IMS localization for one electron and a row of nuclei

(a) One electron has H = −∇² − Σ2Zᵢ/rᵢ in Rydberg units, with fixed charges Z = (3, 3) on a line at x = (0, 3). Enclose its lowest energy E₀, without the nuclei's repulsion.
(b) As in (a), with x = (0, 4).
(c) As in (a), with x = (0, 6).

Bounds are rounded outwards (lower ones down, upper ones up), and each ramp's cost is rounded up. Percentage gaps come from the rounded numbers as printed.

(a) Sharing the kinetic energy in proportion to the charges gives the united atom's energy. The united atom gives E₀ ≥ −(3 + 3)² = −36. To use the distances, write H = ΣJHJ − Σ|∇J|² for cut-offs J on overlapping slabs, with ΣJ² = 1. A cosine ramp of width w costs π²/(4w²) < 5/(2w²), and a slab pays for its narrower ramp. With the kinetic energy a slab's own nucleus gives at least −Z², and each other one at least −2Z over its distance from the slab.

With the ramp on [1, 2], the slabs give
  around x = 0: −9 − 6 − 5/2 = −35/2 = −17.5
  around x = 3: −9 − 6 − 5/2 = −35/2 = −17.5
and E₀ is at least the least of these.

The 1s state of charge Z has ⟨1/r⟩ = 1/R − (1/R + Z)e^(−2ZR) about a point at distance R. The 1s state at x = 0 gives E₀ ≤ −9 − 2 + 20e^(−18) = 20e^(−18) − 11 < −10.9.

So −17.5 ≤ E₀ ≤ −10.9, a gap of 61% of the upper bound's size.

(b) The united atom gives E₀ ≥ −(3 + 3)² = −36.

With the ramp on [5/4, 11/4], the slabs give
  around x = 0: −9 − 24/5 − 10/9 = −671/45 > −15.0
  around x = 4: −9 − 24/5 − 10/9 = −671/45 > −15.0
and E₀ is at least the least of these.

The 1s state at x = 0 gives E₀ ≤ −9 − 3/2 + 39e^(−24)/2 < −10.4.

So −15.0 ≤ E₀ ≤ −10.4, a gap of 44% of the upper bound's size.

(c) The united atom gives E₀ ≥ −(3 + 3)² = −36.

With the ramp on [2, 4], the slabs give
  around x = 0: −9 − 3 − 5/8 = −101/8 > −12.63
  around x = 6: −9 − 3 − 5/8 = −101/8 > −12.63
and E₀ is at least the least of these.

The 1s state at x = 0 gives E₀ ≤ −9 − 1 + 19e^(−36) = 19e^(−36) − 10 < −9.99.

So −12.63 ≤ E₀ ≤ −9.99, a gap of 26% of the upper bound's size.